Certified correlations of the spin-1 Heisenberg bond-alternating chain

Each cell n ∈ ℤ has spins aₙ and bₙ of length 1 (ħ = 1), and

H = Σₙ [aₙ·bₙ + 0.75 bₙ·aₙ₊₁].

Bound the mean of O = (aₙ·bₙ)², averaged over n, in every ground state, and then other correlations.

Bounds are rounded outwards (lower ones down, upper ones up). Widths come from the printed bounds.

The spectrum of O runs from 1 to 4. A matrix-product state of bond dimension χ = 48 has energy at most U = −2.4651 per cell. A ground state of H is a trial state for H + tΣₙO, so if that operator's energy is at least L(t), then t⟨O⟩ ≥ L(t) − U.

For t = 0.25, that operator is the sum of the translates of

K = 0.3 a₁·b₁ + 0.7 a₂·b₂ + 0.5 b₁·a₂ + 0.25 b₂·a₃ + 0.08 (a₁·b₁)² + 0.17 (a₂·b₂)².

The lowest sectors of K begin at −1.838 for total spin 0, −1.918 for 1 and −1.541 for 2. So ⟨O⟩ ≥ (−1.918 + 2.4651)/0.25 ≥ 2.188.

For t = −0.5, take

K = a₁·b₁ + 0.75 b₁·a₂ − 0.5 (a₁·b₁)².

For total spin 1, with a₁ + b₁ of length 0, 1 or 2, the matrix is [[−4, √3/2, 0], [√3/2, −15/8, √15/8], [0, √15/8, −5/8]]. The sectors of K begin at −2.25 for total spin 0, −(19 + √241)/8 ≈ −4.316 for 1, −(2 + √13)/4 ≈ −1.401 for 2 and 1.25 for 3. So ⟨O⟩ ≤ (−4.316 + 2.4651)/(−0.5) ≤ 3.702.

Averaged over translations, any state's density matrix on the consecutive sites a₁, b₁, a₂, b₂, a₃, b₃, a₄ (written a₁…a₄) has equal marginals on its first and last five spins. Minimizing the energy over all such matrices, at round values of t picked with hindsight from the optimization below, gives:

t | L(t) | ⟨O⟩
−0.5 | −4.174 | ≤ 3.418
−0.2 | −3.1011 | ≤ 3.180
−0.1 | −2.7836 | ≤ 3.185
0.1 | −2.2390 | ≥ 2.261
0.2 | −2.0058 | ≥ 2.296
0.5 | −1.408 | ≥ 2.114

With t optimized for each side, and shown rounded, the interval closes as follows. Each row rests on separate certificates, which are not printed. Widths are fractions of the operator's spectral range.

best cluster tried of each length, by L(0) | L(0) | best t (lower, upper) | ⟨O⟩ | width | time
a₁b₁a₂ | −2.641 | 0.372, −0.583 | 1.963 to 3.697 | 58% | 0.05 s
a₁…b₂ | −2.641 | 0.372, −0.583 | 1.963 to 3.697 | 58% | 0.08 s
a₁…a₃ | −2.531 | 0.239, −0.2355 | 2.192 to 3.364 | 39% | 0.1 s
a₁…b₃ | −2.531 | 0.239, −0.2354 | 2.192 to 3.364 | 39% | 0.3 s
a₁…a₄ | −2.497 | 0.162, −0.143 | 2.303 to 3.158 | 29% | 1 s

Without any U, a₁…a₄ allows 1 to 4; with U = −1.74999 (χ = 1), 1.151 to 4; with U = −2.367 (χ = 2), 1.935 to 3.584; with U = −2.426 (χ = 4), 2.118 to 3.372.

The same method bounds other means. The last two columns, from the density matrix that gives L(0) and from the trial state, are uncertified.

operator | spectral range | proved on a₁…a₄ | width | at L(0) | trial state
aₙ·bₙ | 3 | −1.708 to −1.365 | 11% | −1.544 | −1.499
bₙ·aₙ₊₁ | 3 | −1.466 to −1.010 | 15% | −1.270 | −1.288
(aₙ·bₙ)² | 3 | 2.303 to 3.158 | 29% | 2.717 | 2.581
(bₙ·aₙ₊₁)² | 3 | 1.919 to 2.574 | 22% | 2.228 | 2.208
aₙ·aₙ₊₁ | 3 | 0.658 to 0.911 | 8.4% | 0.805 | 0.748
aₙ·bₙ₊₁ | 3 | −0.972 to −0.456 | 17% | −0.734 | −0.584
bₙ·aₙ₊₂ | 3 | −0.955 to −0.431 | 17% | −0.704 | −0.586
aₙ·aₙ₊₂ | 3 | 0.331 to 0.834 | 17% | 0.642 | 0.431
aₙ·bₙ₊₂ | 3 | −0.955 to −0.251 | 23% | −0.704 | −0.340

These averages over n have consequences. The spins aₙ and bₙ are entangled for at least some n, as −1.365 < −1, the limit for separable states. The spins bₙ and aₙ₊₁ are entangled for at least some n, as −1.01 < −1.